Temple's bound with a proved gap for a 15-site piece of the square lattice in the Hubbard model

The sites, with one orbital each, lie on a square grid:

 1   2
 3   4   5   6   7
 8   9  10      11
    12  13  14  15

The 19 nearest-neighbour bonds are 1–2, 3–4–5–6–7, 8–9–10, 12–13–14–15, 1–3, 2–4, 3–8, 4–9, 5–10, 7–11, 9–12, 10–13 and 11–15. The Hamiltonian is H = −Σ tᵢⱼhᵢⱼ + U Σ nᵢ↑nᵢ↓, where hᵢⱼ = Σσ (c†ᵢσ cⱼσ + h.c.) hops along a bond. The hopping tᵢⱼ is −0.3 on the diagonals 1–4, 2–3, 2–5, 3–9, 4–8, 4–10, 5–9, 6–10, 6–11, 8–12, 9–13, 10–12, 10–14 and 11–14, and 1 on the other bonds, with U = 3.

With four electrons and total spin 0, this finite lattice model has 4,200 multiplets, with energies E₀ ≤ E₁ ≤ …. We bound E₀ from both sides, using only products of the Hamiltonian with vectors.

Bounds are rounded outwards: lower ones (including Temple's ρ) down, and upper ones (the mean energies) up. Differences and percentages come from the printed numbers.

Temple's inequality says that a state with mean energy m and variance σ² gives E₀ ≥ m − σ²/(ρ − m), provided that m < ρ ≤ E₁. It follows from ⟨(H − E₀)(H − ρ)⟩ ≥ 0. A Ritz value for E₁ is an upper bound, so it can't serve as ρ. But the repulsion is positive, so no level Eⱼ falls as U grows, and at U = 0 all are known. The one-electron levels are −2.2399, −1.8083, −1.6258, −1.4927, −1.1345, −0.9205, −0.6223, −0.6073, −0.0644, 0.4098, 0.9694, 1.4436, 1.8624, 2.2789 and 3.5515. Listing their occupations from the lowest up, the free singlets begin:

level | occupations | energy
E₀ | 22 | −8.0964
E₁ | 211 | −7.9139
E₂ | 2101 | −7.7808
E₃ | 202 | −7.7314
E₄ | 2011 | −7.5983
E₅ | 121 | −7.4823
E₆ | 2002 | −7.4652

The free E₁ gives ρ = −7.914, but at U = 3 the best trial state has m = −7.563948, which is above it. So start from E₆ ≥ −7.466 and raise U in steps, with the start and the steps planned from the numerical low spectrum up to the final U. Eⱼ ≥ x means that at most j levels lie below x, so finding i of them in a window under x leaves at most j − i below the window, there and at all larger U. Residuals verify each value to 10⁻⁴ (0.1 s in all, without the planning).

U | known | eigenvalues found below that | conclusion
0.05 | E₆ ≥ −7.466 | −7.4682 | E₅ ≥ −7.469
0.4 | E₅ ≥ −7.469 | −7.4787 | E₄ ≥ −7.479
0.75 | E₄ ≥ −7.479 | −7.4920 | E₃ ≥ −7.493
1 | E₃ ≥ −7.493 | −7.5015 | E₂ ≥ −7.502
2 | E₂ ≥ −7.502 | −7.5072 | E₁ ≥ −7.508

So ρ = −7.508 is valid at U = 3, whereas such a chain from E₄ or E₅ is estimated to end near −7.67 or −7.52. The trial states are Lanczos vectors grown from the free ground singlet, which has Σ⟨nᵢ↑nᵢ↓⟩ = 0.01167 + 0.00918 + 0.04723 + 0.07935 + 0.01276 + 0.00031 + 0.00013 + 0.00826 + 0.04405 + 0.03222 + 0.00036 + 0.01859 + 0.09136 + 0.01922 + 0.00621 = 0.38090, and so m ≈ −8.0964 + 3×0.38090. The tridiagonal matrix begins with −6.95, −0.17, 0.87, 4.91, 3.28 on its diagonal and 1.62, 3.39, 5.03, 6.08 beside it. Lehmann's bound is Temple's for the vector of the same Krylov space that makes it highest. Widths are shares of the 0.611 that m gains in all.

Lanczos steps | m ≥ E₀ | σ² | ρ − m | Temple | width | Lehmann | width
0 | −6.953 | 2.64 | −0.555 | no bound | – | no bound | –
1 | −7.322 | 0.564 | −0.186 | no bound | – | no bound | –
2 | −7.404 | 0.301 | −0.104 | no bound | – | no bound | –
3 | −7.439 | 0.144 | −0.069 | no bound | – | no bound | –
4 | −7.460 | 0.0914 | −0.048 | no bound | – | no bound | –
6 | −7.491 | 0.0650 | −0.017 | no bound | – | no bound | –
8 | −7.51536 | 0.0503 | 0.00736 | −14.4 | 1127% | −11.9 | 718%
10 | −7.5325 | 0.0373 | 0.0245 | −9.06 | 250% | −8.05 | 85%
12 | −7.5456 | 0.0283 | 0.0376 | −8.30 | 123% | −7.74 | 32%
15 | −7.558 | 0.0135 | 0.050 | −7.83 | 45% | −7.623 | 11%
20 | −7.5634 | 0.00118 | 0.0554 | −7.585 | 3.5% | −7.5705 | 1.2%
25 | −7.56389 | 0.000142 | 0.05589 | −7.5665 | 0.43% | −7.56477 | 0.14%
30 | −7.563948 | 0.0000157 | 0.055948 | −7.56423 | 0.046% | −7.564042 | 0.015%

The numerical E₁ ≈ −7.389 in place of ρ would narrow Temple's last bracket by a factor of 3.13. Temple's last bound is −7.56423, and Lehmann's best gives −7.564042 ≤ E₀ ≤ −7.563948. This singlet is nondegenerate, with the next at least 0.055948 higher.